Hydrogen in a lens-shaped cavity and an electric field

Hard paraboloids keep an electron to r + z < 2 and r − z < 8, with H = −½∇² − 1/r + 0.2z, in atomic units. Enclose E, the lowest level with L_z = 1, in the 3D continuum.

Bounds are rounded outwards (lower ones down, upper ones up), as are the least and greatest ratios before they are added. Gaps come from the printed numbers.

The cavity runs from z = −4 to 1, so the free atom gives E ≥ −0.125 − 0.8.

With ξ = r + z, η = r − z and ψ = (x + iy) f(ξ)g(η), r(H − ε)ψ/ψ = α(ξ) + β(η) − 1, where
  αf = −ξf″ − 2f′ + (0.05ξ² − ½εξ)f,
  βg = −ηg″ − 2g′ + (−0.05η² − ½εη)g.
For positive f and g that vanish at the wall, min α + min β ≥ 1 proves E ≥ ε, and max α + max β ≤ 1 proves E ≤ ε, since (H − ε)ψ/ψ then has one sign (Barta). Put ξ = 2t in f and η = 8t in g, with derivatives in t from now on. When a quotient's numerator and denominator are expanded in t^j(1 − t)^(n − j), it is a weighted mean of the ratios of their coefficients.

At ε = 0.22:
  αf = −½t f″ − f′ − (0.22t − 0.2t²)f, and a finite α needs f″(1) = −2f′(1),
  f = (1 − t)(12 − 9t + 2t²) = 12 − 21t + 11t² − 2t³,
  α = (21 − 14.64t + 4.38t² − 2.24t³ + 0.4t⁴)/(12 − 9t + 2t²),
  with ratios 21/12 ≈ 1.7500, 69.36/39 ≈ 1.7785, 86.46/47 ≈ 1.8396, 46.6/25 ≈ 1.8640, 8.9/5 ≈ 1.7800.
  βg = −0.125t g″ − 0.25g′ − (0.88t + 3.2t²)g, and a finite β needs g″(1) = −2g′(1),
  g = (1 − t)(1 + 3t + 6t² + t³ − 2t⁴ − 9t⁵ + 5t⁶) = 1 + 2t + 3t² − 5t³ − 3t⁴ − 7t⁵ + 14t⁶ − 5t⁷,
  β = (−0.5 − 3.63t − 1.09t² − 2.63t³ + 18.42t⁴ − 36.44t⁵ + 14.32t⁶ + 24.4t⁷ − 16t⁸)/(1 + 3t + 6t² + t³ − 2t⁴ − 9t⁵ + 5t⁶),
  with ratios −0.5/1 ≈ −0.5000, −7.63/11 ≈ −0.6936, −40.5/55 ≈ −0.7364, −113.4/156 ≈ −0.7269, −173.13/268 ≈ −0.6460, −165.91/274 ≈ −0.6055, −117.36/157 ≈ −0.7475, −31.7/45 ≈ −0.7044, −3.15/5 ≈ −0.6300.
Since 1.750 − 0.748 > 1, E ≥ 0.22.

At ε = 0.31:
  αf = −½t f″ − f′ − (0.31t − 0.2t²)f,
  f = (1 − t)(5 − 4t + t²) = 5 − 9t + 5t² − t³,
  α = (9 − 7.55t + 2.24t² − 1.11t³ + 0.2t⁴)/(5 − 4t + t²),
  with ratios 9/5 ≈ 1.8000, 28.45/16 ≈ 1.7781, 33.59/19 ≈ 1.7679, 16.72/10 ≈ 1.6720, 2.78/2 ≈ 1.3900.
  βg = −0.125t g″ − 0.25g′ − (1.24t + 3.2t²)g,
  g = (1 − t)(1 + 5t + 6t² + 4t³ + t⁴ − 20t⁵ + 10t⁶) = 1 + 4t + t² − 2t³ − 3t⁴ − 21t⁵ + 30t⁶ − 10t⁷,
  β = (−1 − 2.99t − 8.15t² − 14.69t³ + 63.34t⁴ − 84.04t⁵ + 21.6t⁶ + 51.6t⁷ − 32t⁸)/(1 + 5t + 6t² + 4t³ + t⁴ − 20t⁵ + 10t⁶),
  with ratios −1/1 ≈ −1.0000, −10.99/13 ≈ −0.8454, −57.08/69 ≈ −0.8272, −182.38/201 ≈ −0.9074, −307.01/356 ≈ −0.8624, −301.23/375 ≈ −0.8033, −210.42/219 ≈ −0.9608, −55.24/63 ≈ −0.8768, −6.33/7 ≈ −0.9043.
Since 1.800 − 0.803 < 1, E ≤ 0.31.

Polynomials fitted to flatten α and β do better, and are checked exactly. Numerical solutions guide the fits and each ε. The ranges are taken at ε ≈ E, and gaps are relative to the rise 0.389 above the free level. Degree 2 gave no enclosure.
degree | range of α | range of β | lower | upper | relative gap | seconds
3 | 0.056 | 2.1 | −0.4 | 0.8 | 3.1 | 0.2
4 | 0.012 | 0.31 | 0.19 | 0.34 | 0.39 | 0.1
6 | 4.1e-5 | 0.079 | 0.247 | 0.282 | 0.090 | 0.2
8 | 2.5e-7 | 0.0049 | 0.2632 | 0.2653 | 0.0054 | 0.1
11 | 2.0e-11 | 2.9e-5 | 0.264279 | 0.264292 | 3.3e-5 | 0.2
15 | 3.4e-15 | 4.5e-9 | 0.2642855969 | 0.2642855988 | 4.9e-9 | 0.2
α and β approach the separation constants 1.776 and −0.776 (uncertified).

Varying the coefficient of z:
coefficient of z | lower | upper
−0.2 | 0.98920 | 0.98921
0 | 0.65100 | 0.65101
0.2 | 0.26428 | 0.26429
0.4 | −0.16175 | −0.16173
E is concave in that coefficient, so at 0.2 the chords give −2.14 ≤ ⟨z⟩ ≤ −1.93.